Rydberg blockade on a 12-site patch of the triangular lattice, at detuning Δ = 1.5

12 atoms sit on a triangular grid of spacing 1:
 1   2   3
   4   5   6
 7   8   9
  10  11  12
A radius of 1.3 blockades 23 pairs: 1–2, 1–4, 2–3, 2–4, 2–5, 3–5, 3–6, 4–5, 4–7, 4–8, 5–6, 5–8, 5–9, 6–9, 7–8, 7–10, 8–9, 8–10, 8–11, 9–11, 9–12, 10–11, 11–12. No such pair may be doubly excited. In units of half the Rabi frequency, H = −Σ σˣᵢ − Δk on the allowed configurations, where k counts excited atoms and Δ = 1.5. Bound the lowest energy E₀.

Bounds, including those on Hψ/ψ, ⟨k⟩ and the cliques' levels, are rounded outwards (lower ones down, upper ones up). Widths come from the printed bounds.

Keeping the blockade only inside the cliques {1,2,4}, {3,5,6}, {7,8,10}, {9,11,12} enlarges the space, which can only lower the energy. Each clique is then a superatom whose drive grows as √size, with lowest level −(1.5 + √(2.25 + 4×3))/2 > −2.638, so E₀ ≥ −4×2.638 = −10.552.

Off-diagonal elements are ≤ 0, so E₀ ≥ min Hψ/ψ for any ψ > 0 (Barta). The N(k) configurations with k excitations leave at most F(k) atoms free to be excited. Take ψ = 0.88ᵏ. Then Hψ/ψ (last column) is lowest for an excited set that leaves the most free:
k | N | such a set | its free atoms | F | −k/0.88 − 1.5k − 0.88F ≥
0 | 1 | {} | {1…12} | 12 | −10.56
1 | 12 | {1} | {3,5…12} | 9 | −10.56
2 | 43 | {1,3} | {7…12} | 6 | −10.56
3 | 54 | {1,3,7} | {9,11,12} | 3 | −10.55
4 | 20 | {1,3,7,9} | {} | 0 | −10.55
So this ψ gives E₀ ≥ −10.56. From above, ψ = 1.1ᵏ weights the rows by N×1.21ᵏ ≈ 1, 14.5, 63.0, 95.7, 42.9. The unrounded weights give ⟨k⟩ ≥ 2.759, so E₀ ≤ −(1.5 + 2/1.1)⟨k⟩ ≤ −9.15.

Now let ψ be any function of k. Barta gives E₀ ≥ −10.55 if every ratio r(k) = ψ(k+1)/ψ(k) has F(k)r(k) ≤ 10.55 − 1.5k − k/r(k−1). Rounding each down:
  r(0) = 10.55/12 → 0.87916
  r(1) = (10.55 − 1.5 − 1/0.87916)/9 → 0.87917
  r(2) = (10.55 − 3 − 2/0.87917)/6 → 0.87918
  r(3) = (10.55 − 4.5 − 3/0.87918)/3 → 0.87924
and finally 10.55 − 6 − 4/0.87924 ≈ 0.00062 ≥ 0. This is a tridiagonal eigenproblem with squared off-diagonals (k+1)F(k) = 12, 18, 18, 12. Rayleigh's upper bound replaces F(k) by its mean (k+1)N(k+1)/N(k), giving 12, 2²×43/12 ≈ 14.3, 3²×54/43 ≈ 11.3, 4²×20/54 ≈ 5.93.

Barta's and Rayleigh's bounds, each optimized separately, with parameters counted after symmetry and widths relative to the 3.5739 that driving provably gains below −6:
  ψ(k), from the two tridiagonal eigenvalues (4 parameters): [−10.5499, −9.2026], 38%
  a factor per excited atom (6 parameters): [−10.5499, −9.5091], 29%
  × a function of k (9 parameters): [−10.3002, −9.5144], 22%
  × a factor per free atom (14 parameters): [−9.7669, −9.5694], 5.5%
  × pair factors at distance 2 in the blockade graph (25 parameters): [−9.7029, −9.5711], 3.7%
  eigenvector (all 130 configurations): [−9.5740, −9.5739]

Eigenvectors also give E₀ ≥ −8.8856 at Δ = 1.25 and −10.2988 at 1.75. By concavity in Δ, the ground state's ⟨k⟩ lies between 4(9.5739 − 8.8856) = 2.7532 and 4(10.2988 − 9.5739) = 2.8996.